Bosons with frustrated hopping on the breathing kagome lattice at filling 1/2

Each site of the infinite breathing kagome lattice (up and down triangles share corners) holds any number of bosons, n = b†b. A site has 2 up bonds and 2 down bonds.
H = Σ_up K_ij + 3 Σ_down K_ij + Σ u_i, with K_ij = b_i†b_j + h.c. and u = 6n(n − 1).
Bound e, the lowest energy per site at mean density ⟨n⟩ = 1/2.

Bounds and percentage ranges are rounded outwards (lower ends down, upper ends up). Gaps and other percentages come from the printed numbers.

Anderson's bound writes H as a sum of overlapping cluster Hamiltonians h, each at least its lowest level. A chemical potential handles the density: replacing u by v = u + 3.1n shifts e by 1.55. Each h conserves N = Σ n, so small N can be diagonalized (levels at or near the minimum are rounded down, to certified floors). For the tail of large N, h is bounded by a sum of one-site floors, since ±K_ij ≤ n_i + n_j.
An up bond has h = K₁₂ + (1/8)(v₁ + v₂). On |0, 2⟩, |1, 1⟩, |2, 0⟩ it is [2.275, √2, 0; √2, 0.775, √2; 0, √2, 2.275]. For N = 0…2 the lowest levels are 0, −0.6126, −0.611. For whole n the floor is 0.75n² − 1.3625n ≥ n − 1.725 on each end, so h ≥ N − 3.45, which is at least −0.45 from N = 3 on.
A down bond has 3 times the h of an up bond.
So e ≥ −1.55 − 0.6126 − 1.8378 ≥ −4.001.

For the star of bonds around a site, let h be 0.55u + 2.4n at the centre, plus the mean of 0.12u + 0.5n + K over its 2 up neighbours, plus the mean of 0.33u + 1.85n + 3K over its 2 down neighbours. For N = 0…5 the lowest levels are 0, −0.762, −1.0134, −1.0132, −0.793, −0.309, and none is below 0.428 from there to N = 8. For whole n the floor is 3.3n² − 4.9n ≥ n − 2.6 on the centre, 0.36n² − 0.61n ≥ n − 1.78 on each of 2 tips and 0.99n² − 1.565n ≥ n − 1.575 on each of 2 tips, so h ≥ N − 9.31, which is at least −0.31 from N = 9 on. The stars add up to H with u replaced by u + 4.75n, so e ≥ −2.375 − 1.0134 ≥ −3.389.

Trial states bound e from above. The best Gutzwiller product of one-site states that was found has probabilities P(0), P(1), … ≈ 0.523, 0.455, 0.022, <0.001, … with |⟨b⟩| = 0.63; its phases are optimized over a 3-site cell. From its unrounded amplitudes, on-site energy 0.277 and hopping −1.608 give e ≤ −1.331. Products of clusters of 2 sites, holding 1/6 of the up bonds and 1/3 of the down bonds, give −1.375. Those of 3 sites, holding all the down bonds, give −1.450.

In the table, a cluster's bonds first have equal weights within a class, each with its share of its ends. Then each u, n and bond gets its own weight. The chemical potential is optimized for every entry. Sectors up to the listed N are certified one by one. A star's rim is the bonds among its tips. Gaps from the reweighted bounds to −1.450 are relative to T = 1.66, the size of the hopping energy in the cluster product.
clusters | sites | N ≤ | states in the largest sector | e ≥ (equal) | e ≥ (reweighted) | gap | seconds
bonds | 2, 2 | 24 | 25 | −4.001 | −4.001 | 154% | 0.5
pairs of adjacent bonds of one class | 3, 3 | 5 | 21 | −3.537 | −3.536 | 126% | 0.3
triangles | 3, 3 | 5 | 21 | −1.633 | −1.633 | 11% | 0.1
stars | 5 | 8 | 495 | −3.395 | −3.389 | 117% | 1
stars with their rims | 5 | 11 | 1365 | −1.633 | −1.594 | 8.7% | 6

Once averaged over the lattice's symmetries, a state has the same ⟨n⟩, ⟨u⟩ and ⟨K⟩ throughout each class, and reweighting exploits that. The optimum of the equally weighted stars with their rims has these uncertified averages:
part | averages | its best share of the class's u or K
α: 1 site of degree 4 | ⟨n⟩ = 0.45, ⟨u⟩ = 0.00 | 0.31
β: 2 sites of degree 2 | ⟨n⟩ = 0.52, ⟨u⟩ = 0.28 | 0.18
γ: 2 sites of degree 2 | ⟨n⟩ = 0.52, ⟨u⟩ = 0.28 | 0.51
2 up bonds α–β | ⟨K⟩ = −0.20 | 0.69
2 down bonds α–γ | ⟨K⟩ = −0.20 | 0.68
1 up bond β–β | ⟨K⟩ = −0.95 | 0.31
1 down bond γ–γ | ⟨K⟩ = −0.95 | 0.32
After reweighting, ⟨u⟩ = 0.18 on sites, ⟨K⟩ = −0.43 on up bonds and ⟨K⟩ = −0.45 on down bonds. Leaving the weights of n, of u or of the bonds unoptimized gives −1.604, −1.594 or −1.610. With all weights free, also making equivalent sites agree on every P(n) up to n = 4 adds nothing visible. At the reweighted optimum (−1.594) the 5-site cluster has N = 2 and 3 with weights 0.50 and 0.50, and P(n) ≈ 0.515, 0.470, 0.015, <0.001, … on a site of degree 4, against 0.517, 0.466, 0.017, <0.001, … in the cluster product. Thus −1.594 ≤ e ≤ −1.450, and the Gutzwiller bound is too high by 7.1% to 16% of T.

With the hopping scaled by s, using reweighted stars with their rims:
s | e ≥ | Gutzwiller e ≤ | its largest |⟨b⟩|
1/4 | −0.355 | −0.271 | 0.54
1/2 | −0.744 | −0.586 | 0.58
3/4 | −1.159 | −0.942 | 0.61
5/4 | −2.045 | −1.744 | 0.65
3/2 | −2.505 | −2.174 | 0.66
2 | −3.446 | −3.071 | 0.68
As e is concave in s, the true hopping energy at s = 1 is at least (−3.446 + 1.45)/1 = −1.996 and at most (−1.45 + 0.355)/0.75 = −1.46.